A two-dimensional donor in a disc with a magnetic field and a Robin wall: local-energy bounds

In effective atomic units, H = ½(−i∇ + A)² − 1/r acts in the 2D continuum region r < 1, with ∂ψ/∂r = −2ψ at r = 1. The vector potential A_φ = 4r describes a uniform field B = 8. States go as e^(imφ). Bound E, the second level with m = 0, from both sides. Levels are counted within that sector.

Bounds are rounded outwards (lower ones down, upper ones up). Gaps come from the printed numbers.

Here ½(m/r + A_φ)² = 8r².

Put r = x and write the radial function as f(x). On 0 < x < 1,
  Hf = [−x f″ − f′ − (2 − 16x³)f]/(2x).
The boundary condition is f′(1) = −2f(1). Any such f with one simple node and a bounded local energy e = Hf/f is the second eigenfunction of H − e, with eigenvalue 0, so E lies between the extremes of e. The node is put at x = 2/5. For e to stay finite, f needs f′(0) = −2f(0) (the cusp) and f″(2/5) = −(5/2)f′(2/5).

The simplest choice is f = 524 − 1048x − 2151x² + 4540x³ − 2000x⁴ = (2 − 5x)(262 + 131x − 748x² + 400x³). Then e = (2675 − 2452x + 1696x² + 1048x³ − 5984x⁴ + 3200x⁵)/(262 + 131x − 748x² + 400x³), which is least at x = 1 and greatest at x = 0, so 61/15 ≤ E ≤ 2675/262.

Degree 6 allows:
  f = (2 − 5x)(48 + 24x − 118x² + x³ + 94x⁴ − 40x⁵) = 96 − 192x − 356x² + 592x³ + 183x⁴ − 550x⁵ + 200x⁶,
  f′ = −192 − 712x + 1776x² + 732x³ − 2750x⁴ + 1200x⁵,
  f″ = −712 + 3552x + 2196x² − 11000x³ + 6000x⁴,
  2x·Hf = 1808x − 4616x² − 2576x³ + 10312x⁴ − 11796x⁵ + 9072x⁶ + 2928x⁷ − 8800x⁸ + 3200x⁹,
  e = (452 − 24x − 704x² + 818x³ − 904x⁴ + 8x⁵ + 752x⁶ − 320x⁷)/(48 + 24x − 118x² + x³ + 94x⁴ − 40x⁵).
Expand both polynomials in x^j(1 − x)^(7 − j):
j | numerator | denominator | ratio
0 | 452 | 48 | 9.42
1 | 3140 | 360 | 8.72
2 | 8644 | 1034 | 8.36
3 | 12758 | 1451 | 8.79
4 | 10668 | 1078 | 9.90
5 | 4296 | 436 | 9.85
6 | 828 | 96 | 8.63
7 | 78 | 9 | 8.67
The denominators are positive, so f has no other zero and e is a weighted mean of the ratios. Rows 2 and 4, rounded outwards, prove 8.35 ≤ E ≤ 9.90. Subdivision sharpens that to 8.66 ≤ E ≤ 9.42, with e least near x = 0.996.

Degree 9 does better:
  f = (2 − 5x)(94 + 47x − 208x² − 58x³ + 154x⁴ + 175x⁵ − 313x⁶ + 152x⁷ − 25x⁸) = 188 − 376x − 651x² + 924x³ + 598x⁴ − 420x⁵ − 1501x⁶ + 1869x⁷ − 810x⁸ + 125x⁹,
  f′ = −376 − 1302x + 2772x² + 2392x³ − 2100x⁴ − 9006x⁵ + 13083x⁶ − 6480x⁷ + 1125x⁸,
  f″ = −1302 + 5544x + 7176x² − 8400x³ − 45030x⁴ + 78498x⁵ − 45360x⁶ + 9000x⁷,
  2x·Hf = 3356x − 7014x² − 8408x³ + 3288x⁴ + 44460x⁵ − 73795x⁶ + 57670x⁷ − 15225x⁸ − 24266x⁹ + 29904x¹⁰ − 12960x¹¹ + 2000x¹²,
  e = (1678 + 688x − 2484x² − 4566x³ + 10815x⁴ − 9860x⁵ + 4185x⁶ + 2850x⁷ − 5008x⁸ + 2432x⁹ − 400x¹⁰)/(188 + 94x − 416x² − 116x³ + 308x⁴ + 350x⁵ − 626x⁶ + 304x⁷ − 50x⁸).
Expand both polynomials in x^j(1 − x)^(10 − j):
j | numerator | denominator | ratio
0 | 1678 | 188 | 8.926
1 | 17468 | 1974 | 8.849
2 | 79218 | 8890 | 8.911
3 | 201690 | 22500 | 8.964
4 | 319473 | 35224 | 9.070
5 | 329584 | 35686 | 9.236
6 | 222488 | 23888 | 9.314
7 | 97528 | 10560 | 9.236
8 | 27117 | 2986 | 9.081
9 | 4434 | 492 | 9.012
10 | 330 | 36 | 9.167
Rows 1 and 6 prove 8.849 ≤ E ≤ 9.314. Subdivision sharpens that to 8.895 ≤ E ≤ 9.200, with e least near x = 0.09.

The next level in the sector is Δ ≈ 16.0 higher. Polynomials that share a numerical solution's node, near x = 0.3974, are fitted to flatten e about its energy. Checked exactly, they give:
degree | lower | upper | gap/Δ | seconds
6 | 8.80 | 9.37 | 0.036 | 0.02
8 | 9.079 | 9.112 | 0.0021 | 0.03
10 | 9.0948 | 9.0963 | 9.4e-5 | 0.04
12 | 9.095537 | 9.095581 | 2.8e-6 | 0.04
15 | 9.095559154 | 9.095559233 | 4.9e-9 | 0.06

At E ≈ 9.096 the eigenfunction's series begins 1 − 2x − 3.55x² + 4.83x³ + 4.43x⁴ − 5.15x⁵, and f/188 begins 1 − 2x − 3.46x² + 4.91x³ + 3.18x⁴ − 2.23x⁵. The printed f of degree 9 has ⟨r⟩ ≈ 0.6307, against 0.6331 for the eigenfunction (both uncertified). Its bounds are 0.019 Δ apart, while its mean energy is only 3.8e-5 Δ below E (from unrounded values). With the node held at 2/5, the fit of degree 15 gives only 8.85 ≤ E ≤ 9.17, a gap of 0.020 Δ.

Local-energy bounds on the same level with ∂ψ/∂r = −σψ at r = 1:
σ | lower | upper
0 | 7.090 | 7.091
1 | 8.238 | 8.239
10 | 11.711 | 11.712
∞ (ψ = 0) | 13.417 | 13.418